Josephson array at offset charge 1/4 on the square–octagon lattice: moment bootstrap

On the infinite square–octagon lattice (the 4.8.8 tiling, whose squares are joined by link bonds), each site has a phase θ and an integer charge n = −i∂/∂θ. A site has 2 square bonds and 1 link bond. With ν = n − 1/4 and θ_ij = θ_i − θ_j,
H = ½ Σ ν_i² − (1/3) Σ_square cos θ_ij − (1/6) Σ_link cos θ_ij.
Bound the ground-state energy per site, e.

Bounds and proved ranges are rounded outwards (lower ends down, upper ends up). Gaps come from the rounded bounds.

A first lower bound is an uncertainty relation. Let C + iS = (1/3) Σ_square exp i(θ − θ_j) + (1/6) exp i(θ − θ_link) around a site, so that C² + S² ≤ 25/36. For A = ν − i(0.6)S, A†A ≥ 0 reads ν² ≥ 0.6C − 0.36S². A site's energy is at least ½ν² − ½C ≥ 0.18C² − 0.2C − 1/8, so e ≥ −13/72. Using instead ν² ≥ 1/16 and C ≤ 5/6 gives −37/96.

Trial states give the upper bounds −0.0326 from a mean-field product with ⟨n⟩ = 0.21 and |⟨exp iθ⟩| = 0.66; −0.0515 from a product of clusters of 4 sites.

The bootstrap works with the moments of a large periodic lattice's ground state, which stays a ground state when averaged over the space group, complex conjugation and the global phase. Let 1 be a neighbour of site 0 across a square bond and 2 be a neighbour across a link bond, with a prime for another such neighbour, and average over the choices. Products are Weyl-ordered. Then
e = ½⟨ν²⟩ − (1/3)⟨cos(θ₀ − θ₁)⟩ − (1/12)⟨cos(θ₀ − θ₂)⟩.
Minimizing this under constraints that the ground state obeys gives a lower bound. For any operators O, the matrix ⟨O†O′⟩ is positive (positivity), and ⟨[H, O]⟩ = 0 (stationarity). As no O can lower the energy, the matrix G(O, O′) = ½⟨O†[H, O′] + O′†[H, O]⟩ is positive too (stability). For example,
⟨[H, ν₀ exp i(θ₀ − θ₁)]⟩ = −1/6 − (1/6)⟨cos(θ₁ − θ₁′)⟩ − (1/12)⟨cos(θ₁ − θ₂)⟩ − ⟨ν₀ν₁ cos(θ₀ − θ₁)⟩ + ⟨ν₀² cos(θ₀ − θ₁)⟩ + (1/6)⟨cos(2θ₀ − 2θ₁)⟩ + (1/6)⟨cos(2θ₀ − θ₁ − θ₁′)⟩ + (1/12)⟨cos(2θ₀ − θ₁ − θ₂)⟩ = 0
⟨[H, ν₀ exp i(θ₀ − θ₂)]⟩ = −1/12 − (1/3)⟨cos(θ₁ − θ₂)⟩ − ⟨ν₀ν₂ cos(θ₀ − θ₂)⟩ + ⟨ν₀² cos(θ₀ − θ₂)⟩ + (1/12)⟨cos(2θ₀ − 2θ₂)⟩ + (1/3)⟨cos(2θ₀ − θ₁ − θ₂)⟩ = 0
G(exp(iθ), exp(iθ)) = 1/2 + ⟨ν⟩
G(exp(−iθ), exp(−iθ)) = 1/2 − ⟨ν⟩
G(exp i(θ₀ − θ₁), exp i(θ₀ − θ₁)) = 1

The first rung is positivity for the operators 1, ν₀, and ν_j and exp ±iθ_0j for the 3 neighbours j of site 0. Later rungs add stationarity and stability, which grow with the moments in use, and these groups of operators (not counting any that the first rung has):
phases (28 operators): exp iθ within four steps
far (43 operators): ν and exp iθ_ij on bonds with an end within two steps
two-step (16 operators): exp iθ_ik for two-step paths ijk that contain site 0
doubles (24 operators): exp 2iθ_ij on bonds at site 0, and exp ±i(θ_ji + θ_jk) for paths ijk that contain site 0
kicks (40 operators): exp iθ_i times 1, ν_i, ν_j or exp iθ_ij, and adjoints, on the same bonds
currents (12 operators): ν_i exp ±iθ_ij there
integers: ⟨O†N(N − 1)O′⟩ is positive for phase factors O, as N = n₀ or n₀ + n_j is a whole number
Each dual certificate is checked in interval arithmetic. Its residual is controlled by a priori bounds from ⟨ν²⟩ ≤ 0.90, which holds because e is at most the energy of n = 0.

Each row keeps the earlier constraints. Where there was a choice, the first column shows the gap that each candidate would leave, and the best was taken. Gaps to −0.0515 are relative to the best trial state's gain over the state n = 0, which is 1/32 + 0.0515 ≈ 0.0828.
gap if added | added | moments | largest matrix | e ≥ | gap | seconds (other candidates excluded)
– | first rung | 19 | 11 | −0.1483 | 117% | 0.01
phases 117%, far 104%, two-step 94%, doubles 77%, kicks 66%, currents 66%, integers 114%, stationarity 117%, stability 117% | kicks | 67 | 20 | −0.1061 | 66% | 0.02
phases 66%, far 61%, two-step 62%, doubles 66%, currents 66%, integers 53%, stationarity 64%, stability 66% | integers | 101 | 20 | −0.0950 | 53% | 0.04
phases 52%, far 49%, two-step 50%, doubles 52%, currents 50%, stationarity 51%, stability 53% | far | 211 | 54 | −0.0920 | 49% | 0.09
phases 48%, two-step 46%, doubles 47%, currents 39%, stationarity 46%, stability 49% | currents | 297 | 66 | −0.0835 | 39% | 0.1
phases 39%, two-step 34%, doubles 35%, stationarity 34%, stability 39% | two-step | 506 | 82 | −0.0794 | 34% | 0.3
phases 34%, doubles 31%, stationarity 30%, stability 34% | stationarity | 506 | 82 | −0.0766 | 30% | 0.3
phases 30%, doubles 29%, stability 30% | doubles | 788 | 106 | −0.0752 | 29% | 0.6
phases 29%, stability 29% | phases | 886 | 106 | −0.0752 | 29% | 0.8
– | stability | 1072 | 106 | −0.0752 | 29% | 1
The last rung has 106 stationarity equations. Its gap is 41% without integers, 41% without currents, 34% without far, 31% without two-step, 31% without stationarity, 30% without doubles and still 29% without any one of kicks, phases or stability.

Some optimal moments of the first and last rungs follow. They are uncertified, and quantities at an optimum use their unrounded values. Extremizing a moment on the last rung, with the energy held below the best trial state's, proves a range for it. A dash marks a first-rung moment that isn't in e.
moment | first rung | last rung | proved range
⟨ν⟩ | – | −0.07 | −0.23 to 0.17
⟨ν²⟩ | 0.16 | 0.26 | 0.17 to 0.37
⟨cos(θ₀ − θ₁)⟩ | 0.55 | 0.50 | 0.33 to 0.58
⟨cos(θ₀ − θ₂)⟩ | 0.54 | 0.43 | 0.05 to 0.56
⟨ν₀ν₁⟩ | – | −0.07 | −0.18 to 0.02
⟨cos(2θ₀ − 2θ₁)⟩ | – | 0.06 | −0.02 to 0.13
The mean charge ⟨n⟩ = ⟨ν⟩ + 1/4 is strictly between 0 and 1, which excludes a Mott insulator of integer filling. In all, −0.0752 ≤ e ≤ −0.0515. Fitted to the last rung's moments, the operator A ≈ ν₀ + 0.072 − 0.37i Σ_square sin θ_0j − 0.24i Σ_link sin θ_0j + 0.056i Σ_square sin 2θ_0j + 0.032i Σ_link sin 2θ_0j has ⟨A†A⟩ = 0.021 before rounding, against 0.26 for its first term alone, so its square is a nearly tight constraint.

With kicks, integers, far, currents and two-step added, at other Josephson couplings:
factor | e ≥ | trial state's e | ⟨ν⟩
1/4 | 0.02678 | 0.02740 | −0.252 to −0.240
1/2 | 0.0074 | 0.0164 | −0.28 to −0.04
2 | −0.320 | −0.282 | −0.29 to 0.26
4 | −0.900 | −0.862 | −0.28 to 0.27